A particle in a convex hexagon

The vertices are A(0, 0), B(5, 0), C(8, 3), D(6, 4), E(5, 4) and F(2, 2). Bound the lowest eigenvalue λ of the continuum −∇² with hard walls.

Bounds are rounded outwards (lower ones down, upper ones up), and mean energies are rounded up. Gaps and errors come from the printed bounds.

Each side has a linear function d that vanishes on it, and a point's distance from it is d/|∇d|.

side | function | length | value at (5, 2) | length/distance
AB | d₁ = y | 5 | 2 | 5/2
BC | d₂ = y + 5 − x | 3√2 | 2 | 3
CD | d₃ = 14 − x − 2y | √5 | 5 | 1
DE | d₄ = 4 − y | 1 | 2 | 1/2
EF | d₅ = 2x + 2 − 3y | √13 | 6 | 13/6
FA | d₆ = x − y | 2√2 | 3 | 4/3

The area is S = 17.5, the perimeter P = 18.913, and the last column adds up to Q = 10.500. As d₁ + 2d₂ + d₅ = 12, the inradius is R ≤ 12/(1 + 2√2 + √13) ≤ 1.615. With j = 2.4048255… the first zero of J₀, the classical inequalities for convex regions give:

name | inequality | bound
Hersch | λ ≥ (π/2R)² | 0.9460
Makai | λ ≥ (πP/4S)² | 0.7204
Faber–Krahn | λ ≥ πj²/S | 1.038
Pólya–Szegő | λ ≤ j²Q/2S | 1.735
Pólya | λ ≤ (πP/2S)² | 2.882

Next, |∇ψ|² = (1/6)(∂xψ − ∂yψ)² + (4/21)(∂xψ + 2∂yψ)² + (1/14)(3∂xψ − ∂yψ)². The longest chords in these directions are (12/5)×(1, −1) (between B and (13/5, 12/5)), 2×(1, 2) (between E and (3, 0)) and (5/4)×(3, −1) (between F and (23/4, 3/4)). On a chord t×v, the squared derivative along v costs at least π²/t², so λ ≥ π²(25/864 + 1/21 + 8/175) ≥ 1.206.

Barta's bound is the infimum of −∇²φ/φ for a positive φ. With φ = d₁^0.4 d₂^0.7 d₃^0.4 d₅^0.9 d₆^0.1 that ratio is

0.24/d₁² + 0.42/d₂² + 1.2/d₃² + 1.17/d₅² + 0.18/d₆² − 0.56/(d₁d₂) + 0.64/(d₁d₃) + 2.16/(d₁d₅) + 0.08/(d₁d₆) + 0.56/(d₂d₃) + 6.3/(d₂d₅) + 0.28/(d₂d₆) − 2.88/(d₃d₅) − 0.08/(d₃d₆) − 0.9/(d₅d₆).

Exact Bernstein coefficients on 22 triangles show it to be at least 0.824. At (4.5, 1.9), where d = (1.9, 2.4, 5.7, 2.1, 5.3, 2.6), it is 0.8266. This bound is below Faber–Krahn's.

Crouzeix–Raviart elements prove λ₂ ≥ 2.46, so Temple's bound is mean − variance/(2.46 − mean). The trial states are d₁d₂d₃d₄d₅d₆ times a polynomial. The mean energy and variance below belong to the polynomial that is best for Temple, and Rayleigh's upper bound has its own.

degree | terms | mean | variance | Temple | Rayleigh | gap/Rayleigh | time
0 | 1 | 2.046 | 4.37 | no bound | 2.046 | – | 9 ms
1 | 3 | 1.720 | 2.16 | no bound | 1.698 | – | 10 ms
2 | 6 | 1.566 | 1.44 | no bound | 1.514 | – | 20 ms
4 | 15 | 1.508 | 0.942 | 0.518 | 1.441 | 64% | 20 ms
6 | 28 | 1.490 | 0.638 | 0.832 | 1.425 | 42% | 40 ms
8 | 45 | 1.483 | 0.463 | 1.009 | 1.4196 | 29% | 70 ms

Lehmann–Goerisch with 931 quintic finite-element functions gives 1.416110 ≤ λ ≤ 1.416115. Measured from the latter, Temple's error at degree 8 is about 120 times Rayleigh's. At F, with 168.7°, ψ grows as r^1.07, but these polynomials as r².